Lowest level of an octomino with repulsive, free and hard walls

A B · ·
C D · ·
E F G H

In the union of these 8 unit squares, a particle has the energy ∫|∇ψ|² + ∮αψ², so that ∂ψ/∂n + αψ = 0 on the boundary. Here α = ∞ (hard, ψ = 0) along the top of AB; α = 0 (free, or Neumann) along the top of GH; and α = 0.5 on every other wall. Bound the lowest eigenvalue λ, in the continuum. Also bound s = ∫ψ² over the walls with α = 0.5, for the normalized ground state.

Bounds are rounded outwards (lower ones down, upper ones up). Gaps and the bounds on s come from the printed numbers.

Along a straight run of squares, the energy per unit probability is at least the lowest level of an interval with the same length and end coefficients.

direction | runs | length | α at the ends | level ≥
along x | AB, CD | 2 | 0.5, 0.5 | 0.4267
along x | EFGH | 4 | 0.5, 0.5 | 0.1850
along y | ACE, BDF | 3 | 0.5, ∞ | 0.5254
along y | G, H | 1 | 0, 0.5 | 0.4267

No square's two runs are cheaper than G's, so slicing gives λ ≥ 0.6117.

From above, try a piecewise bilinear ψ with these corner values:

 0  0  0  ·  ·
 7  9  7  ·  ·
10 14 15 18 14
 9 12 14 14 11

Summed over A to H, ∫|∇ψ|² = (394 + 394 + 154 + 264 + 88 + 28 + 60 + 148)/6 = 255 and ∫ψ² = (772 + 772 + 3676 + 4686 + 4600 + 6820 + 8400 + 7384)/36 = 6185/6. The integral of ψ² is 3338/3 where α = 0.5. So λ ≤ 4868/6185 ≤ 0.7871.

Hersch's method gives each shared edge its own number p, and adds p∫ψ² over that edge to the energy on one side and −p∫ψ² on the other, which changes nothing in total. Each square then separates into intervals with these Robin coefficients at their ends (α at walls), and λ is at least the lowest square's level. The table gives each interval's two coefficients and its ground state, with rounded constants and coordinates measured within the square, and adds up the exact levels, each rounded down.

square | x ends: ground state | y ends: ground state | level ≥
A | (0.5, −0.037): cos(0.619x − 0.68) | (−0.877, ∞): sin(0.600(1−y)) | 0.3837 + 0.3600 = 0.7437
B | (0.037, 0.5): cos(0.685x − 0.054) | (−0.907, ∞): sin(0.523(1−y)) | 0.4688 + 0.2738 = 0.7426
C | (0.5, −0.153): cos(0.492x − 0.79) | (−0.132, 0.877): cos(0.708y + 0.18) | 0.2420 + 0.5005 = 0.7425
D | (0.153, 0.5): cos(0.771x − 0.20) | (−0.384, 0.907): sin(0.385(1−y) + 0.40) | 0.5946 + 0.1485 = 0.7431
E | (0.5, −0.209): cos(0.412x − 0.88) | (0.5, 0.132): cos(0.757y − 0.58) | 0.1698 + 0.5725 = 0.7423
F | (0.209, −0.236): cosh(0.278x + 0.98) | (0.5, 0.384): cos(0.906y − 0.50) | −0.0771 + 0.8200 = 0.7429
G | (0.236, 0.093): cos(0.562x − 0.40) | (0.5, 0): cos(0.653(1−y)) | 0.3155 + 0.4267 = 0.7422
H | (−0.093, 0.5): cos(0.563x + 0.16) | (0.5, 0): cos(0.653(1−y)) | 0.3166 + 0.4267 = 0.7433

Hence λ ≥ 0.7422, set by G. Subdividing tightens this. Each row below uses the optimal p on its grid for the lower bound, and Rayleigh–Ritz with piecewise biquadratic functions for the upper one. Graded parts grow as 1:3:5:… from both ends.

parts per side | numbers p | functions | lower | upper | gap/upper | time
1 | 9 | 42 | 0.7428 | 0.7514 | 1.1% | 7 ms
2 equal | 50 | 148 | 0.7463 | 0.7502 | 0.52% | 10 ms
4 graded | 228 | 552 | 0.7485 | 0.7496 | 0.15% | 30 ms
8 graded | 968 | 2128 | 0.74920 | 0.74949 | 0.039% | 80 ms
16 graded | 3984 | 8352 | 0.749397 | 0.749470 | 0.0097% | 0.4 s

If α = 0.5 is changed to β, the old ground state shows that the new level is at most 0.749470 + (β − 0.5)s.

β | lower | upper | hence
0.25 | 0.47769 | 0.47778 | s ≤ 1.09
0.45 | 0.69921 | 0.69934 | s ≤ 1.01
0.55 | 0.79762 | 0.79776 | s ≥ 0.963
0.75 | 0.97410 | 0.97430 | s ≥ 0.898

The best biquadratic trial state has s = 0.984, with 58.3% along the bottom of EFGH, 15.5% along the left of ACE, 14.9% along the right of H and 11.3% along the right of BD.